Two-sided bounds on the π ionization energies of tropone

Tropone, C₇H₆O, is the planar ring C(O)–CH–CH–CH–CH–CH–CH, numbered 1 to 7 in that order, with O8 on C1. The ring atoms lie on a circle in the yz plane, with z pointing from its centre to C1 and numbers increasing from +z towards +y, and outside bonds are radial. Its bonds, and their symmetric copies, are C1–C2 = 1.47, C2–C3 = 1.37, C3–C4 = 1.43, C4–C5 = 1.37, C1–O8 = 1.24 and C–H = 1.09 Å. Ĥ is the Coulomb Hamiltonian of 8 π electrons (48 more are frozen) in 8 orbitals: π₁² π₂² π₃² π₄² of Hartree–Fock (RHF) in cc-pVDZ, and the 4 virtual π combinations closest to the STO-3G space. Its rounded integrals define a finite-basis problem, not the continuum one. Energies are in eV, with totals counted from E(RHF) = −343.411 Eh. The Fock levels are π₁ −14.79 (31% on C1), π₂ −12.79 (24% each on C4 and C5), π₃ −10.94 (27% each on C3 and C6), π₄ −8.53, π₅ 3.59 (23% each on C2 and C7), π₆ 4.47 (27% on C1), π₇ 10.81 (26% each on C4 and C5) and π₈ 11.22 (34% on C1). Percentages are uncertified weights of orbitals on atoms and, below, of vectors in excitations i → a of the RHF determinant (only the largest are listed).

ψ is the lowest of 900 ¹A₁ states (in C₂v). Bound the vertical ionization energies I₁ ≤ I₂ ≤ …, counted within each symmetry, to ²B₁ and ²A₂ states of C₇H₆O⁺ in the same orbitals, with trial spaces of up to n + 1 holes and n particles (1h, 2h1p, …) and sharp floors under higher levels. Bounds are rounded outwards. Widths are taken from the printed bounds; other table entries, intermediate steps and diagnostics use unrounded values.

As exceptions, the intervals for I + ε and comparisons between bounds come from the printed numbers. In the tables, the Ritz value θ₁ is an upper bound, and so is rounded up.

A converged Temple bound fixes ψ's energy at −2.7348. Counted from there, Ritz values θ_j are upper bounds on I_j. Let W be the Gram matrix of their residuals, with W₁₁ = σ₁². Let β_m be level m + 1, rounded down after an untimed diagonalization and proved by a Cholesky factorization, so that I_(m+1) ≥ β_m. If θ_m < β_m, the eigenvalues of the m×m matrix θ_j δ_jk − W_jk/√((β_m − θ_j)(β_m − θ_k)) are lower bounds on I₁ to I_m (Lehmann; Temple for m = 1).

²B₁ has 1182 states, beginning with 84% π₄ hole, 62% π₂ hole, 53% π₁ hole and 35% π₄² → π₆, and β₁ = 11.60, β₂ = 13.10 and β₃ = 14.50. The bare π₄ hole has θ = 8.530 + 2.735, and 23% of its variance is from 2h1p terms; its largest part is 6.8% π₁ π₂ π₄ → π₆ π₈. At 4h3p, θ₁ = 8.557, θ₂ = 11.696, W₁₁ = 3.561, W₂₂ = 3.613 and |W₁₂| = 0.5270. Temple gives I₁ ≥ 8.557 − 3.561/(11.60 − 8.557) ≈ 7.38. For m = 2 the diagonal is 8.557 − 3.561/4.543 = 7.77 and 11.696 − 3.613/1.404 = 9.12, and the coupling 0.5270/√(4.543×1.404) = 0.209, so I₁ ≥ 7.74 and I₂ ≥ 9.15.
space | size | ms | θ₁ | σ₁ | I₁ ≥ (m = 1) | I₁ ≥ (m = 2) | I₁ ≥ (m = 3) | I₂ without β₁ | I₃ without β₂
1h | 3 | 6 | 11.27 | 7.32 | −149 | – | – | ≤ 15.53 | ≤ 17.53
2h1p | 35 | 6 | 10.34 | 6.44 | −22.44 | – | – | ≤ 13.55 | ≤ 15.19
3h2p | 209 | 10 | 8.69 | 2.74 | 6.10 | 0.73 | −1.92 | [7.03, 12.04] | [7.62, 13.63]
4h3p | 591 | 42 | 8.56 | 1.89 | 7.38 | 7.74 | 7.93 | [9.97, 11.70] | [10.56, 13.22]
5h4p | 976 | 140 | 8.480 | 0.469 | 8.409 | 8.432 | 8.443 | [11.45, 11.62] | [12.71, 13.12]
6h5p | 1148 | 190 | 8.4772 | 0.242 | 8.4583 | 8.4644 | 8.4673 | [11.586, 11.608] | [13.056, 13.110]
At 5h4p, m = 3 is 1.9 times as tight as Temple. At 3h2p, m = 3 is 4.1 times looser than Temple.

²A₂ has 1170 states, beginning with 80% π₃ hole, 69% π₄² → π₅, 26% π₃ π₄ → π₆ and 24% π₂ π₄ → π₅, and β₁ = 13.13, β₂ = 15.77 and β₃ = 15.94. The bare π₃ hole has θ = 10.938 + 2.735, and 18% of its variance is from 2h1p terms; its largest part is 7.1% π₁ π₂ π₃ → π₆ π₈. At 3h2p, Temple gives I₁ ≥ 10.991 − 2.901²/(13.13 − 10.991) ≈ 7.05.
space | size | ms | θ₁ | σ₁ | I₁ ≥ (m = 1) | I₁ ≥ (m = 2) | I₁ ≥ (m = 3)
1h | 1 | 2 | 13.68 | 7.13 | – | – | –
2h1p | 33 | 5 | 12.76 | 6.46 | −100 | −76.46 | –
3h2p | 203 | 7 | 11.00 | 2.90 | 7.05 | −5.81 | –
4h3p | 585 | 29 | 10.83 | 2.03 | 9.03 | 9.96 | −142
5h4p | 964 | 110 | 10.734 | 0.535 | 10.613 | 10.675 | 9.162
6h5p | 1136 | 160 | 10.730 | 0.278 | 10.697 | 10.714 | 10.714
At 4h3p, m = 2 is 2.1 times as tight as Temple. At 4h3p, m = 3 is 85 times looser than Temple.

The best bounds, including those from β, compare with Koopmans' theorem (ε is the Fock level, as rounded) as follows, for the distinct tabulated levels enclosed to within 2 eV:
state | largest part | I | width/I | Koopmans' −ε | I + ε
1 ²B₁ | 84% π₄ hole | [8.4673, 8.4772] | 0.12% | 8.53 | [−0.0627, −0.0528]
1 ²A₂ | 80% π₃ hole | [10.714, 10.730] | 0.15% | 10.94 | [−0.226, −0.210]
2 ²B₁ | 62% π₂ hole | [11.60, 11.608] | 0.069% | 12.79 | [−1.190, −1.182]
3 ²B₁ | 53% π₁ hole | [13.10, 13.110] | 0.076% | 14.79 | [−1.690, −1.680]